Proving the ground-state spin of a six-site cluster with seven bonds as a site energy varies

The six sites have one orbital each, and the seven bonds are 1–2, 3–4, 5–6, 1–3, 1–4, 1–5 and 1–6. The Hamiltonian is H = −t Σ hᵢⱼ + U Σ nᵢ↑nᵢ↓ + V Σ (nᵢ − 1)(nⱼ − 1), where hᵢⱼ = Σσ (c†ᵢσ cⱼσ + h.c.) hops along a bond. Here t = 1, U = 8 and V = 1.5 on the bonds, so energies are in units of t.

Let H(λ) be this Hamiltonian with the energy of site 1 lowered by λ. E(S) is the finite model's lowest energy with eight electrons and total spin S. Which spin is lowest at each point of 0.5 ≤ λ ≤ 4?

Lower bounds are rounded down, intervals where the spin is proved are rounded inwards, and those that contain a crossing outwards. Percentages come from the printed intervals.

Values on a grid prove nothing in between, but each E is a minimum of functions linear in λ, and so is concave. It therefore lies above the chord through any two lower bounds, between their points, and below the straight line ⟨H(λ)⟩ of any one trial state, whose slope is that state's occupation of the shifted sites, with a minus sign. The lower bounds below come from verified Cholesky factorizations (the numbers of multiplets are 105 for S = 0 and 105 for S = 1; 0.3 s in all), and the lines from the lowest state at each point, rounded upwards.

λ | E(0) ≥ | line above E(0) | E(1) ≥ | line above E(1) | other spins ≥
0.5 | 11.2371 | 11.7686 − 1.0627λ | 11.2556 | 11.7918 − 1.0721λ | 12.1385
1 | 10.6898 | 11.8166 − 1.1267λ | 10.7027 | 11.8426 − 1.1397λ | 11.4770
1.5 | 10.1100 | 11.8997 − 1.193λ | 10.1155 | 11.9301 − 1.2096λ | 10.7907
1.7 | 9.8687 | 11.9434 − 1.2203λ | 9.8707 | 11.9758 − 1.2382λ | 10.5087
1.8 | 9.7460 | 11.9675 − 1.2341λ | 9.7462 | 12.0011 − 1.2526λ | 10.3660
1.85 | 9.6841 | 11.9802 − 1.2411λ | 9.6833 | 12.0143 − 1.2599λ | 10.2943
2 | 9.4963 | 12.0206 − 1.262λ | 9.4927 | 12.0563 − 1.2817λ | 10.0773
2.5 | 8.8475 | 12.1812 − 1.3334λ | 8.8335 | 12.2215 − 1.3551λ | 9.3357
3 | 8.1627 | 12.3802 − 1.4057λ | 8.1376 | 12.4226 − 1.4282λ | 8.5656
4 | 6.6859 | 12.8691 − 1.5457λ | 6.6392 | 12.9016 − 1.5655λ | 6.9443

The lines above E(1) from λ = 3 and 4 meet at λ ≈ 3.4887, at a height of 7.4400. The nearest rival chord, under E(0), is at 7.4410 there and clears both ends too, so S = 1 on that whole interval. Between λ = 2.5 and 2, the chord under E(0) minus the line 12.2215 − 1.3551λ above E(1) goes from 0.01375 to −0.0150, which gives S = 1 from 2.5 down to 2.261. The points were chosen one at a time, each near the middle of a long stretch that was still open. Using every interval's chords and the lines from its two ends, they decide this much:

point added | proved | share of the range left open
0.5 and 4 | S = 0 on (0.5, 0.57); S = 1 on (3.83, 4) | 93%
2 | S = 0 on (0.5, 0.66); S = 1 on (1.98, 2.02) and (3.72, 4) | 86%
3 | S = 0 on (0.5, 0.66); S = 1 on (1.98, 2.06) and (2.74, 4) | 57%
1 | S = 0 on (0.5, 1.15); S = 1 on (1.97, 2.06) and (2.74, 4) | 43%
1.5 | S = 0 on (0.5, 1.6); S = 1 on (1.94, 2.06) and (2.74, 4) | 29%
2.5 | S = 0 on (0.5, 1.6); S = 1 on (1.94, 2.21) and (2.27, 4) | 11%
1.8 | S = 0 on (0.5, 1.63) and (1.78, 1.8); S = 1 on (1.9, 2.21) and (2.27, 4) | 8.9%
1.7 | S = 0 on (0.5, 1.8); S = 1 on (1.9, 2.21) and (2.27, 4) | 4.6%
1.85 | S = 0 on (0.5, 1.803); S = 1 on (1.822, 2.213) and (2.261, 4) | 1.9%

The singlet and the triplet cross somewhere in 1.803 ≤ λ ≤ 1.822. At λ = 1.8 their lines' slopes are −1.2341 and −1.2526, so raising λ favours the triplet.